Bose–Hubbard model on the breathing kagome lattice at filling 1

Each site of the infinite breathing kagome lattice (up and down triangles share corners) holds any number of bosons, n = b†b. A site has 2 up bonds and 2 down bonds.
H = −Σ_up K_ij − 3 Σ_down K_ij + Σ u_i, with K_ij = b_i†b_j + h.c. and u = 20n(n − 1).
Bound e, the lowest energy per site at mean density ⟨n⟩ = 1.

Bounds and percentage ranges are rounded outwards (lower ends down, upper ends up). Gaps and other percentages come from the printed numbers.

Anderson's bound writes H as a sum of overlapping cluster Hamiltonians h, each at least its lowest level. A chemical potential handles the density: replacing u by v = u − 2.4n shifts e by −2.4. Each h conserves N = Σ n, so small N can be diagonalized (levels at or near the minimum are rounded down, to certified floors). For the tail of large N, h is bounded by a sum of one-site floors, since ±K_ij ≤ n_i + n_j.
An up bond has h = −K₁₂ + (1/8)(v₁ + v₂). On |1, 1⟩, |2, 0⟩ (symmetrized) it is [−0.6, −2; −2, 4.4]. For N = 0…2 the lowest levels are 0, −1.3, −1.3016. For whole n the floor is 2.5n² − 3.8n ≥ 3n − 4.3 on each end, so h ≥ 3N − 8.6, which is at least 0.4 from N = 3 on.
A down bond has 3 times the h of an up bond.
So e ≥ 2.4 − 1.3016 − 3.9048 ≥ −2.807.

For the star of bonds around a site, let h be 0.72u − 12.38n at the centre, plus the mean of 0.04u + 0.03n − K over its 2 up neighbours, plus the mean of 0.24u − 3n − 3K over its 2 down neighbours. For N = 0…8 the lowest levels are 0, −12.817, −15.06, −16.592, −16.747, −16.7497, −16.193, −15.395, −14.164, and none is below −12.639 from there to N = 11. For whole n the floor is 14.4n² − 30.78n ≥ 2n − 18.38 on the centre, 0.4n² − 0.885n ≥ 2n − 5.14 on each of 2 tips and 2.4n² − 5.4n ≥ 2n − 5.2 on each of 2 tips, so h ≥ 2N − 39.06, which is at least −15.06 from N = 12 on. The stars add up to H with u replaced by u − 15.35n, so e ≥ 15.35 − 16.7497 ≥ −1.400.

Trial states bound e from above. The best Gutzwiller product of one-site states that was found has probabilities P(0), P(1), … ≈ 0.041, 0.919, 0.040, <0.001, … with |⟨b⟩| = 0.47. From its unrounded amplitudes, on-site energy 1.63 and hopping −1.764 give e ≤ −0.134. Products of clusters of 2 sites, holding 1/6 of the up bonds and 1/3 of the down bonds, give −0.354. Those of 3 sites, holding all the down bonds, give −1.066.

In the table, a cluster's bonds first have equal weights within a class, each with its share of its ends. Then each u, n and bond gets its own weight. The chemical potential is optimized for every entry. Sectors up to the listed N are certified one by one, on symmetric states, which hold the lowest level by Perron–Frobenius. A double star is a bond and every bond that touches it. A star's rim is the bonds among its tips. 'With all neighbours' adds every adjacent site, and all bonds among them. An asterisk means that the tail's floor is reached, so a higher N could do better. Gaps from the reweighted bounds to −1.066 are relative to T = 2.23, the size of the hopping energy in the cluster product.
clusters | sites | N ≤ | states in the largest sector | e ≥ (equal) | e ≥ (reweighted) | gap | seconds
bonds | 2, 2 | 24 | 13 | −2.807 | −2.807 | 78% | 0.2
triangles | 3, 3 | 6 | 7 | −1.937 | −1.937 | 39% | 0.08
stars | 5 | 11 | 448 | −1.566 | −1.399 | 15% | 0.8
stars with their rims | 5 | 11 | 448 | −1.605 | −1.386 | 14% | 1
double stars | 7, 7 | 19 | 28448 | −1.468 | −1.307* | 11% | 54
bonds with all neighbours | 7, 7 | 19 | 28448 | −1.522 | −1.305* | 11% | 81
triangles with all neighbours | 9, 9 | 16 | 26598 | −1.497 | −1.253* | 8.4% | 32

For the triangles with all neighbours, leaving the weights of n, of u or of the bonds unoptimized gives −1.386, −1.442 or −1.488. With all weights free, also making equivalent sites agree on every P(n) up to n = 4 gives −1.252. Thus −1.252 ≤ e ≤ −1.066, and the Gutzwiller bound is too high by 41% to 51% of T.

With the hopping scaled by s, using reweighted stars with their rims:
s | e ≥ | Gutzwiller e ≤ | its largest |⟨b⟩|
1/4 | −0.068 (limited by the tail) | 0.000 | 0
1/2 | −0.296 | 0.000 | 0
3/4 | −0.723 | 0.000 | 0
5/4 | −2.296 | −0.827 | 0.67
3/2 | −3.432 | −1.868 | 0.76
2 | −6.204 | −4.508 | 0.85
As e is concave in s, the true hopping energy at s = 1 is at least (−3.432 + 1.066)/0.5 = −4.732 and at most (−1.066 + 0.296)/0.5 = −1.54.